Cutting a seven-site cluster with 12 bonds into fragments: lower bounds in the attractive Hubbard model

The seven sites have one orbital each, and the 12 bonds are 1–2–3–4–5, 1–3, 1–4, 1–6, 2–4, 2–7, 3–5, 4–6 and 4–7. The Hamiltonian is H = −Σ tᵢⱼhᵢⱼ + U Σ nᵢ↑nᵢ↓, where hᵢⱼ = Σσ (c†ᵢσ cⱼσ + h.c.) hops along a bond. The hopping tᵢⱼ is 0.5 on 1–6, 2–7 and 3–5, and 1 on the other bonds, with U = −2.

We bound E₀, the lowest energy of this finite lattice model with seven electrons, using interacting pieces of at most four sites.

Bounds are rounded outwards (lower ones down, upper ones up). Gaps and percentages come from the printed numbers.

From above, the best determinant found gives −12.427 and a Lanczos vector of spin 1/2 over 1225 determinants gives E₀ ≤ −12.625, with a hopping energy of −7.95. For a lower bound, put xᵢ = nᵢ − 1 and qᵢ = xᵢ²/2. Since Σxᵢ = 0, the on-site terms equal −2Σqᵢ, and any multiple μΣxᵢ can be subtracted. If H is cut into pieces, E₀ is at least the sum of their lowest eigenvalues, each taken over all electron numbers N and spins S (Anderson's bound).

Start with the triangles. Each term is shared equally among those of the seven pieces that contain it. Here μ = 0.6. Like pieces share a row.

piece | how many | N, S | energy ≥
−0.5(h₁₂ + h₁₃ + h₂₃) − 0.5(q₁ + q₂ + q₃) − 0.15(x₁ + x₂ + x₃) | 1 | 2, 0 | −2.287
−0.5h₁₂ − (1/3)(h₁₄ + h₂₄) − 0.5(q₁ + q₂) − (1/3)q₄ − 0.15(x₁ + x₂) − 0.1x₄ | 3 | 2, 0 | −1.832
−(1/3)h₁₄ − 0.5h₁₆ − h₄₆ − 0.5q₁ − (1/3)q₄ − 2q₆ − 0.15x₁ − 0.1x₄ − 0.6x₆ | 3 | 2, 0 | −3.265

So E₀ ≥ −2.287 − 3×1.832 − 3×3.265 = −17.578. The pieces' ground states disagree: ⟨h₁₄⟩ is 0.72 in {1, 4, 6} but 1.19 in {1, 3, 4} (the symmetry-averaged trial state has 0.71), and ⟨q₁⟩ is 0.299 in {1, 2, 4} but 0.410 in {1, 4, 6} (the trial state has 0.319). Moving a little of a term to the piece where it contributes the higher energy raises the sum.

The next table tunes the shares, then adds a free-electron piece that spans the whole graph (its minimum is −Σ|one-electron levels|), and then lets overlapping pieces trade terms Sᵢ·Sⱼ, xᵢxⱼ and longer hops that cancel in the sum. Each entry has its own tuned μ.

pieces | how many | sites in each | equal | tuned | free piece | trades | gap/hopping energy | seconds
bonds | 12 | 2 | −24.87 | −24.79 | −15.00 | −15.00 | 30% | 0.3
connected triples | 22 | 3 | −18.99 | −16.72 | −14.47 | −14.42 | 23% | 1.1
triangles | 7 | 3 | −17.44 | −16.72 | −14.47 | −14.47 | 23% | 0.4
connected sets of four | 26 | 4 | −16.73 | −14.58 | −14.11 | −13.85 | 15% | 2.8
fused triangles (joined in pairs where they share a bond) | 7 | 4 | −16.20 | −14.82 | −14.13 | −13.98 | 17% | 0.5

For the connected sets of four, the three steps remove 52%, 11% and 6% of the equal shares' gap.

Here is a whole certificate on the fused triangles, with the shares from the column “trades” rounded. Here μ = −0.1. Copies are images under the symmetries of H. A piece's slack is its mean in the symmetry-averaged trial state less its bound.

piece | copies | N, S | energy ≥ | slack
−0.21(h₁₂ + h₁₃ + h₂₃) − 0.14(h₁₄ + h₂₄ + h₃₄) − 1.34(q₁ + q₂ + q₃) + 0.1q₄ − 0.08(x₁ + x₂ + x₃) − 0.04x₄ + 0.06(x₁x₂ + x₁x₃ + x₂x₃) + 0.02(x₁x₄ + x₂x₄ + x₃x₄) + 1.08(S₁·S₂ + S₁·S₃ + S₂·S₃) + 0.28(S₁·S₄ + S₂·S₄ + S₃·S₄) | 1 | 3, 1/2 | −2.564 | 0.434
−0.24h₁₂ + 0.04h₁₄ − 0.17(h₁₆ + h₄₆) − 0.14h₂₄ + 0.15h₂₆ − 0.13q₁ − 0.2q₂ − 0.35q₄ − q₆ + 0.09x₁ + 0.16x₂ + 0.02x₄ + 0.05x₆ − 0.03x₁x₂ + 0.01x₁x₄ − 0.02x₂x₄ − 0.54S₁·S₂ + 0.1S₁·S₄ − 0.24S₂·S₄ | 6 | 2, 0 | −1.327 | 0.144
−0.31(h₁₂ + h₁₃ + h₂₃) − 0.66(h₁₄ + h₂₄ + h₃₄ + h₄₅ + h₄₆ + h₄₇) − 0.15(h₁₅ + h₁₇ + h₂₅ + h₂₆ + h₃₆ + h₃₇) − 0.16(h₁₆ + h₂₇ + h₃₅) − 0.32(x₁ + x₂ + x₃) + 0.02x₄ | 1 | free | −3.551 | 0.156

So E₀ ≥ −2.564 − 6×1.327 − 3.551 = −14.077. The slacks of all copies add up to 1.454, which is this certificate's gap up to rounding, and 59% of that lies in the piece on {1, 2, 4, 6} and its images. The best entry in the table of all the cuts gives −13.85 ≤ E₀ ≤ −12.625.